Freezing one spin at a time: a lower bound for a nine-site piece of the triangular lattice in the Hubbard model

The sites, with one orbital each, lie on a triangular grid:

   1       2
 3   4   5   6   7
       8   9

The 13 nearest-neighbour bonds are 3–4–5–6–7, 8–9, 1–3, 1–4, 2–5, 2–6, 4–8, 5–8, 5–9 and 6–9. The Hamiltonian is H = −t Σ hᵢⱼ + U Σ nᵢ↑nᵢ↓, where hᵢⱼ = Σσ (c†ᵢσ cⱼσ + h.c.) hops along a bond. Here t = −1 and U = 4, so energies are in units of |t|.

We bound E₀, the lowest energy of this finite lattice model with eight electrons, from below using only 9×9 matrices.

Bounds are rounded outwards (lower ones down, upper ones up), unless marked “about”. Gaps and percentages come from the printed numbers.

The one-electron levels are −2, −1.763, −1.287, −1, −0.379, 0.198, 0.878, 1.988 and 3.366, so eight free electrons close a shell below a gap of 0.621. Minimizing the one-body part and the interaction separately gives about −12.10. From above, the best determinant found, with Sᶻ = 1, gives −5.846 and a Lanczos vector of spin 1 over 15,876 determinants gives E₀ ≤ −6.860, a correlation energy of 1.014.

Every multiplet has a state with four electrons of each spin. Write H = H↑ + H↓, where H↑ has the up spins' one-body terms and half of the interaction. The down electrons don't move in H↑ (a Falicov–Kimball model), so its minimum is found by freezing them on four sites, raising those by 2, and filling the lowest four levels. H↓ has the same minimum. There are 126 patterns, in 91 symmetry classes, and all were bounded in interval arithmetic in <0.01 s. These are the lowest eight and the highest two. A bond is cut if just one of its ends holds a frozen electron.

frozen on | equivalent patterns | bonds cut | moving electrons there | energy ≥
{2, 7, 8, 9} | 1 | 7 | 0.55 | −4.3398
{1, 2, 7, 9} | 2 | 8 | 0.55 | −4.2608
{1, 2, 4, 7} | 2 | 7 | 0.48 | −4.1830
{1, 2, 3, 7} | 1 | 5 | 0.36 | −4.1828
{2, 4, 7, 9} | 1 | 10 | 0.69 | −4.1414
{2, 6, 7, 8} | 1 | 6 | 0.54 | −4.1245
{1, 7, 8, 9} | 2 | 7 | 0.60 | −4.1134
{1, 4, 7, 9} | 2 | 8 | 0.59 | −4.0792
{1, 3, 4, 5} | 1 | 5 | 0.57 | −3.0168
{4, 5, 6, 8} | 1 | 8 | 0.82 | −3.0037

With {2, 7, 8, 9} frozen, the filled levels are −1.748, −1.146, −1 and −0.445, and the next is 1.108. Before rounding, the filled levels add up to the table's first energy, so E₀ ≥ 2×(−4.3398) = −8.6796. That closes 65% of the distance from −12.10 to the upper bound and leaves 179% of the correlation energy.

Nothing yet makes the frozen and the moving electrons share one density, as the two spins do at Sᶻ = 0 in any multiplet. Adding Σ wᵢ(nᵢ↑ − nᵢ↓) to H↑ and subtracting it from H↓ leaves H unchanged, and keeps the halves mirror images. A moving electron now pays wᵢ and a frozen one −wᵢ. The table gives mean densities per spin and site for the pattern above, each rounded on its own, and tuned values of w, with w₁ = 0.

equivalent sites | frozen | moving | trial state | w
1, 3 | 0 | 0.64 | 0.41 | 0
2 | 1 | 0.18 | 0.44 | −0.16
4 | 0 | 0.65 | 0.47 | 0.13
5 | 0 | 0.79 | 0.49 | 0.22
6 | 0 | 0.74 | 0.46 | 0.03
7 | 1 | 0.08 | 0.44 | −0.22
8 | 1 | 0.15 | 0.45 | −0.03
9 | 1 | 0.14 | 0.44 | −0.1

lowest patterns now | bonds cut | filled levels' sum ≥ | Σw over the pattern | energy ≥
{1, 2, 3, 6} | 6 | −3.9819 | −0.13 | −3.8519
{1, 2, 4, 7} | 7 | −4.0987 | −0.25 | −3.8487
{1, 3, 5, 6} | 9 | −3.5985 | 0.25 | −3.8485
{1, 4, 7, 8} | 6 | −3.9661 | −0.12 | −3.8461
{1, 3, 5, 8} | 8 | −3.6518 | 0.19 | −3.8418
{5, 7, 8, 9} | 6 | −3.9705 | −0.13 | −3.8405

So E₀ ≥ 2×(−3.8519) = −7.7038, and the gap shrinks by 54%, to 83% of the correlation energy. For other U and electron numbers N the same steps give:

U | N | a lowest pattern at w = 0 | bonds cut | E₀ ≥ | with tuned w | E₀ ≤ (determinant)
−4 | 8 | {1, 5, 6, 8} | 10 | −22.981 | −22.424 | −21.110
0.5 | 8 | {2, 7, 8, 9} | 7 | −11.501 | −11.179 | −11.128
2 | 8 | {2, 7, 8, 9} | 7 | −10.032 | −9.129 | −8.307
8 | 8 | {1, 2, 3, 7} | 5 | −7.423 | −6.530 | −4.159
16 | 8 | {1, 2, 3, 7} | 5 | −6.734 | −5.761 | −3.624
4 | 2 | {7} | 1 | −3.963 | −3.822 | −3.763
4 | 4 | {1, 3} | 2 | −7.338 | −6.579 | −6.050
4 | 6 | {1, 3, 7} | 3 | −9.420 | −8.273 | −6.869
4 | 10 | {2, 4, 6, 7, 9} | 8 | −4.632 | −4.245 | −2.740
4 | 12 | {1, 3, 4, 5, 6, 8} | 6 | 1.376 | 2.001 | 3.210
4 | 14 | {1, 3, 4, 5, 6, 8, 9} | 3 | 9.716 | 10.581 | 11.303